Torsional levels of cyclohexylamine

Let φ be the H–C–N–(lone pair) dihedral angle of cyclohexylamine (SMILES NC1CCCCC1), in one puckered conformation. In cm⁻¹, on 2π-periodic functions,

H = −F d²/dφ² + V, F = 9.5, V = 449 + 17 cos φ − 42 cos 2φ + 391 cos 3φ + 11 cos 4φ + 10 cos 5φ.

V was fitted to MP2/def2-TZVP energies along a relaxed scan (rms error 4 cm⁻¹), and F to the inverse reduced moment of inertia; the rounded numbers define H. Let E₀ < E₁ < … be the levels whose states are even in φ. Bound the ground level E₀ and the spacings above it, and find what they prove about the shape of cyclohexylamine. All claims are about this model, not about experiment.

Bounds, including derived ones, the tabulated min U and any figure marked "at least", are rounded outwards (lower ones down, upper ones up). Percentages come from the printed numbers.

Between 0° and 180°, V peaks at 0° (836.0) and 119° (843.0). The well at 58° has V = 84.15 and V″ = 3444.7, so its harmonic quantum is √(2·9.5·3444.7) = 255.83 and its harmonic ground level 212.07. The well at 180° has V = 0.00 and V″ = 3778.0, so its harmonic quantum is √(2·9.5·3778.0) = 267.92 and its harmonic ground level 133.96.

For any S(φ), Barta's inequality with exp S gives E₀ ≥ min U, where U = V − 9.5(S″ + S′²). A cosine series S makes U a polynomial in cos φ, whose minimum is checked by Sturm's theorem.

S = −2.6 cos φ gives U ≈ 417 − 8 cos φ − 10 cos 2φ + 391 cos 3φ + 11 cos 4φ + 10 cos 5φ, with the minima 25 at 58° and 25 at 180°.

S = −2 cos φ + cos 2φ gives a U with the minima 57.3 at 58° and 57.0 at 180°.

S = −2.1 cos φ + cos 2φ − 0.78 cos 3φ gives a U with the minima 122.80 at 58° and 122.51 at 170°.

cosines in S | best min U found | distance to the upper bound 128.128357, relative to the zero-point energy 128 | time
1 | 24.7 | 81% | 70 ms
2 | 57.0 | 56% | 80 ms
3 | 122.5 | 4.4% | 100 ms
4 | 127.89 | 0.19% | 200 ms
6 | 128.1203 | 0.0063% | 400 ms
8 | 128.12815 | 0.00016% | 1.3 s

Excited levels need another argument. Keep cos mφ for m ≤ M. Within the omitted waves H ≥ 9.5m², and only the first 5 of them couple back, so a finite matrix bounds every level from below. That floor passes E₁ only from m ≈ √(206.4/9.5) = 4.7. The upper ends are Ritz values, and the results after this table use M = 20.

M | E₀ | E₁ | time
4 | [59, 167] | [141, 233] | 6 ms
8 | [127.4, 129.3] | [205.3, 207.7] | 8 ms
12 | [128.1264, 128.1351] | [206.4227, 206.4298] | 10 ms
16 | [128.128355, 128.128368] | [206.424441, 206.424444] | 10 ms
20 | [128.128356, 128.128357] | [206.424441, 206.424442] | 20 ms

In this table Barta's bound with 4 cosines is passed at M = 12. The lowest harmonic level, 133.96, is too high by at least 5.8.

With E₁ in [206.424441, 206.424442], the spacing E₁ − E₀ is 78.296 to 78.297. The same truncation works in the other sector, where the bounds are subtracted before rounding. Among sin mφ, the lowest level is 78.310 to 78.311 above E₀. E₀ is about 707.9 below the lowest peak, at 0°.

Which levels belong to the well at 58°? A Ritz vector's residual, over the certified distance to the neighbouring levels, bounds the error in any probability (Davis–Kahan), here by 7×10⁻⁵. The weights from 0° to 119°, with its symmetric images, are:

level | energy | weight
E₀ | [128.128356, 128.128357] | ≤ 0.001
E₁ | [206.424441, 206.424442] | ≥ 0.999

So E₁ is the first of these levels to lie mostly in that range, and it is below the well's rim, 843.0. That conformer of cyclohexylamine is 78.296 to 78.297 cm⁻¹ above the ground level. Against the well at 180°, the minima alone would say 84.15, and the harmonic levels 78.11.

Gaps and ratios use the printed bounds unless stated. Intermediate decimals and uncertified values are each rounded from full precision.